A ferromagnet with one antiferromagnetic bond on a strip of four triangles

For spins ½, Dᵢⱼ = 1/4 − Sᵢ·Sⱼ projects a pair on its singlet. Up to which K is the polarized state, of energy 0, a ground state?
  (a) H = 3D₁₂ + 2D₁₃ + 2D₂₃ + D₂₄ + D₃₄ + D₃₅ + 2D₄₅ + 3D₅₆ − K·D₄₆
  (b) H = D₁₂ + D₁₃ + D₂₃ + D₂₄ + D₃₄ + D₄₅ + D₄₆ + D₅₆ − K·D₃₅
  (c) H = 4D₁₃ + 3D₂₃ + 3D₂₄ + D₃₄ + 3D₃₅ + 3D₄₅ + 4D₄₆ + 3D₅₆ − K·D₁₂
  (d) H = D₁₂ + D₁₃ + 3D₂₃ + 3D₃₄ + D₃₅ + D₄₅ + D₄₆ + D₅₆ − K·D₂₄

Bounds are rounded outwards (lower ones down, upper ones up).

(a) By the octopus inequality of Caputo, Liggett and Richthammer, a star of positive couplings obeys Σᵢ JᵢDₖᵢ ≥ Σ JᵢJⱼDᵢⱼ/ΣJ, summed over the pairs of its ends, just as a star of conductances equals a mesh. Remove sites 1, 2, 3 and 5 in turn:
  3D₁₂ + 2D₁₃ ≥ (6/5)D₂₃, making (16/5)D₂₃
  (16/5)D₂₃ + D₂₄ ≥ (16/21)D₃₄, making (37/21)D₃₄
  (37/21)D₃₄ + D₃₅ ≥ (37/58)D₄₅, making (153/58)D₄₅
  (153/58)D₄₅ + 3D₅₆ ≥ (153/109)D₄₆
So H ≥ (153/109 − K)D₄₆, whatever the number of flipped spins.

One flipped spin with amplitudes cᵢ has 2⟨ψ|Dᵢⱼ|ψ⟩ = (cᵢ − cⱼ)². Take the network's voltages, in reverse order: c₄ = 109, c₆ = 0,
  c₅ = (51c₄ + 58c₆)/109 = 51
  c₃ = (37c₄ + 21c₅)/58 = 88
  c₂ = (16c₃ + 5c₄)/21 = 93
  c₁ = (3c₂ + 2c₃)/5 = 91
Then 2⟨ψ|H|ψ⟩ = 3·2² + 2·3² + 2·5² + 16² + 21² + 37² + 2·58² + 3·51² − 109²K = 16677 − 11881K. The threshold is exactly K = 153/109 ≈ 1.4037.

Subtracting the mean of c leaves this unchanged, and makes the squared norm 39156 − 432²/6 = 8052. At K = 2, then, the ground-state energy is at least 153/109 − 2 = −65/109 ≥ −0.5964 and at most (16677 − 23762)/(2·8052) ≤ −0.4399. Numerically (uncertified) it is −0.484.

(b) Remove sites 1, 2, 6 and 4 in turn:
  D₁₂ + D₁₃ ≥ (1/2)D₂₃, making (3/2)D₂₃
  (3/2)D₂₃ + D₂₄ ≥ (3/5)D₃₄, making (8/5)D₃₄
  D₄₆ + D₅₆ ≥ (1/2)D₄₅, making (3/2)D₄₅
  (8/5)D₃₄ + (3/2)D₄₅ ≥ (24/31)D₃₅
So H ≥ (24/31 − K)D₃₅.

The voltages are c₃ = 31, c₅ = 0,
  c₄ = (16c₃ + 15c₅)/31 = 16
  c₆ = (c₄ + c₅)/2 = 8
  c₂ = (3c₃ + 2c₄)/5 = 25
  c₁ = (c₂ + c₃)/2 = 28
Then 2⟨ψ|H|ψ⟩ = 3² + 3² + 6² + 9² + 15² + 16² + 8² + 8² − 31²K = 744 − 961K. The threshold is exactly K = 24/31 ≈ 0.7742.

The squared norm becomes 2690 − 108²/6 = 746. At K = 1, then, the ground-state energy is at least 24/31 − 1 = −7/31 ≥ −0.2259 and at most (744 − 961)/(2·746) = −217/1492 ≤ −0.1454. Numerically it is −0.154.

(c) Remove sites 6, 5, 4 and 3 in turn:
  4D₄₆ + 3D₅₆ ≥ (12/7)D₄₅, making (33/7)D₄₅
  3D₃₅ + (33/7)D₄₅ ≥ (11/6)D₃₄, making (17/6)D₃₄
  3D₂₄ + (17/6)D₃₄ ≥ (51/35)D₂₃, making (156/35)D₂₃
  4D₁₃ + (156/35)D₂₃ ≥ (78/37)D₁₂
So H ≥ (78/37 − K)D₁₂.

The voltages are c₁ = 74, c₂ = 0,
  c₃ = (35c₁ + 39c₂)/74 = 35
  c₄ = (18c₂ + 17c₃)/35 = 17
  c₅ = (7c₃ + 11c₄)/18 = 24
  c₆ = (4c₄ + 3c₅)/7 = 20
Then 2⟨ψ|H|ψ⟩ = 4·39² + 3·35² + 3·17² + 18² + 3·11² + 3·7² + 4·3² + 3·4² − 74²K = 11544 − 5476K. The threshold is exactly K = 78/37 ≈ 2.1081.

The squared norm becomes 7966 − 170²/6 = 9448/3. At K = 3, then, the ground-state energy is at least 78/37 − 3 = −33/37 ≥ −0.8919 and at most (11544 − 16428)/(2·(9448/3)) = −3663/4724 ≤ −0.7754. Numerically it is −0.804.

(d) Remove sites 1, 6, 5 and 3 in turn:
  D₁₂ + D₁₃ ≥ (1/2)D₂₃, making (7/2)D₂₃
  D₄₆ + D₅₆ ≥ (1/2)D₄₅, making (3/2)D₄₅
  D₃₅ + (3/2)D₄₅ ≥ (3/5)D₃₄, making (18/5)D₃₄
  (7/2)D₂₃ + (18/5)D₃₄ ≥ (126/71)D₂₄
So H ≥ (126/71 − K)D₂₄.

The voltages are c₂ = 71, c₄ = 0,
  c₃ = (35c₂ + 36c₄)/71 = 35
  c₅ = (2c₃ + 3c₄)/5 = 14
  c₆ = (c₄ + c₅)/2 = 7
  c₁ = (c₂ + c₃)/2 = 53
Then 2⟨ψ|H|ψ⟩ = 18² + 18² + 3·36² + 3·35² + 21² + 14² + 7² + 7² − 71²K = 8946 − 5041K. The threshold is exactly K = 126/71 ≈ 1.7746.

The squared norm becomes 9320 − 180²/6 = 3920. At K = 2, then, the ground-state energy is at least 126/71 − 2 = −16/71 ≥ −0.2254 and at most (8946 − 10082)/(2·3920) = −71/490 ≤ −0.1448. Numerically it is −0.153.